Sturmian bounds for Li₅H₅¹⁹⁺ as a pentagon with spokes

Nuclei 1–5 (charge 3) are at height z = 0, 0.51 from the z axis, at azimuths 0°, 72°, …, 288°; nuclei 6–10 (charge 1) are at height z = 0, 0.99 from the z axis, at azimuths 0°, 72°, …, 288°. They are held fixed. An electron in ℝ³, at distances r₁, …, r₁₀ from them, has H = −½Δ − 3/r₁ − … − 3/r₅ − 1/r₆ − … − 1/r₁₀ in atomic units. We enclose its ground energy E.

Bounds are rounded outwards (lower ones down, upper ones up), and the ratios Mv/v up for E's lower bound and down for its upper one. Gaps and percentages of −E come from the printed bounds.

The point group D₅h makes the sites within {1–5} and {6–10} equivalent. The table gives the distances Rᵢⱼ, the potential of the other charges Zⱼ, and ⟨H⟩ (rounded up) in each nucleus's own 1s orbital. Distances, overlaps and matrices are shown rounded, but used unrounded.
site | to 1–5 | to 6–10 | Σ Zⱼ/Rᵢⱼ | 1s energy
1 | 0.5995 (×2), 0.970 (×2) | 0.48, 0.963 (×2), 1.43 (×2) | 21.7 | −25.0
6 | 0.48, 0.963 (×2), 1.43 (×2) | 1.16 (×2), 1.88 (×2) | 19.4 | −13.6
Site 1 gives E ≤ −25.0, and merging all 20 units of charge gives E ≥ −200.

In the inner product of −½Δ + k²/2, k/rᵢ = Σₙ Pᵢₙ/n, where Pᵢₙ projects on the n² Sturmians of shell n about site i (hydrogen orbitals, all with exponent k). So H ≥ −k²/2 exactly when K = Σ ZᵢPᵢₙ/n is at most k (Birman–Schwinger). Past shell N, replacing 1/n by 1/(N+1) raises K and gives a lower bound on E, while replacing it by 0 gives an upper bound. As Σₙ Pᵢₙ = 1, either leaves a finite matrix.

For N = 1, K ≤ 10 + ½Σ ZᵢPᵢ₁, and that sum's nonzero eigenvalues are those of Mᵢⱼ = S(Rᵢⱼ)Zⱼ, with the overlap S(R) = (1+kR)e^(−kR). For a positive v, the top one lies between the least and greatest (Mv)ᵢ/vᵢ (Collatz–Wielandt). At k = 11.7, S(0.48) = 0.024, S(0.5995) = 0.0072 and the rest are under 0.0005. Here are M, with its columns summed over equivalent sites, and a v:
M | 1–5 | 6–10 | v | Mv/v
1 | 3.044 | 0.024 | 1 | 3.069
6 | 0.073 | 1.000 | 1 | 1.074
So K ≤ 10 + 3.069/2 ≤ 11.7, and E ≥ −68.445.
For the upper bound, K ≥ Σ ZᵢPᵢ₁. At k = 4.7, S(0.48) = 0.341, S(0.5995) = 0.228, S(0.963) = 0.060, S(0.970) = 0.058, S(1.16) = 0.027, S(1.43) = 0.0091 and S(1.88) = 0.0014. With v = 1 on {1–5} alone the least ratio is 4.717. So K reaches 4.717 ≥ 4.7, and E ≤ −11.045.

For N = 2, K ≤ 20/3 + Σ Zᵢ(2Pᵢ₁/3 + Pᵢ₂/6). The ground state is positive, hence symmetric, which leaves 6 functions: the 1s, the 2s and the 2p that points away from the centroid, each summed over equivalent sites and divided by the root of their number. With w = kR, overlaps along a bond are e^(−w) times −2w²/3 (1s, 2s), 1+w−2w²/3+w³/3 (2s, 2s), 2w(1+w)/3 (1s, facing 2p), w(1+w−w²)/3 (2s, facing 2p), 1+w−w³/3 (parallel 2pσ) and 1+w+w²/3 (2pπ). At k = 9, let G be the Gram matrix, and d be 9 − 20/3 divided by 2Zᵢ/3 or Zᵢ/6. Then G ≤ diag(d) proves K ≤ k.
G | 1s on 1–5 | 2s on 1–5 | 2p on 1–5 | 1s on 6–10 | 2s on 6–10 | 2p on 6–10 | d
1s on 1–5 | 1.061 | −0.192 | −0.140 | 0.074 | −0.183 | −0.221 | 7/6
2s on 1–5 | −0.192 | 1.415 | 0.277 | −0.183 | 0.326 | 0.315 | 14/3
2p on 1–5 | −0.140 | 0.277 | 1.303 | 0.199 | −0.239 | −0.265 | 14/3
1s on 6–10 | 0.074 | −0.183 | 0.199 | 1.001 | −0.004 | −0.003 | 3.5
2s on 6–10 | −0.183 | 0.326 | −0.239 | −0.004 | 1.018 | 0.012 | 14
2p on 6–10 | −0.221 | 0.315 | −0.265 | −0.003 | 0.012 | 1.009 | 14
diag(d) − G has the positive pivots 0.106, 2.90, 3.08, 2.41, 12.5 and 12.3, so E ≥ −40.5.

More shells, with k tuned, give these bounds in interval arithmetic. Only functions invariant under D₅h are needed, as the ground state is positive.
N | functions | tail 20/(N+1) | lower | upper | gap/(−E) | time
1 | 2 | 10 | −66.5 | −11.5 | 189% | 20 ms
2 | 6 | 20/3 | −39.4 | −17.3 | 76% | 20 ms
3 | 14 | 5 | −31.8 | −22.7 | 31% | 10 ms
4 | 26 | 4 | −30.0 | −26.1 | 13% | 10 ms
6 | 68 | 20/7 | −29.25 | −28.53 | 2.5% | 30 ms
8 | 140 | 20/9 | −29.14 | −28.91 | 0.79% | 40 ms
12 | 406 | 20/13 | −29.082 | −29.021 | 0.21% | 0.2 s
16 | 888 | 20/17 | −29.070 | −29.043 | 0.093% | 0.8 s
20 | 1650 | 20/21 | −29.066 | −29.051 | 0.052% | 3.2 s
From N = 12 to 20 the gap falls like N^−2.7. The upper bound passes site 1's −25.0 by N = 4. An uncertified Ritz calculation in 511 Gaussians gives −29.060.

A cut only misprices the weight beyond it. Here, uncertified, are the N = 20 trial state's weights ⟨Pᵢₙ⟩ in percent, the Gaussians' ⟨1/rᵢ⟩ = −∂E/∂Zᵢ, and the same derivative of the N = 2 lower bound.
site | n=1 | 2 | 3 | 4 | 5 | 6 | n>6 | ⟨1/rᵢ⟩ | at N=2
1 | 14.8 | 23.1 | 27.7 | 20.8 | 8.4 | 2.5 | 2.7 | 1.97 | 3.78
6 | 0.5 | 4.1 | 14.3 | 24.6 | 24.6 | 16.6 | 15.3 | 1.05 | 2.68
So ⟨−½Δ⟩ ≈ −29.06 + 15×1.97 + 5×1.05 ≈ 5.7. Cutting only some sites from 16 shells to 2 drops the lower bound from −29.07 to −33.54 for {1–5} (15% of −E) and −31.98 for {6–10} (10%).

Taking one nucleus away, with the others fixed, releases its repulsion less the rise in E:
removed | N | new E | repulsion lost | net energy released
1 | 10 | [−24.55, −24.44] | [65.239, 65.240] | [60.61, 60.74]
6 | 10 | [−28.078, −27.981] | [19.441, 19.442] | [18.35, 18.47]
Losing nucleus 1 provably releases most among these.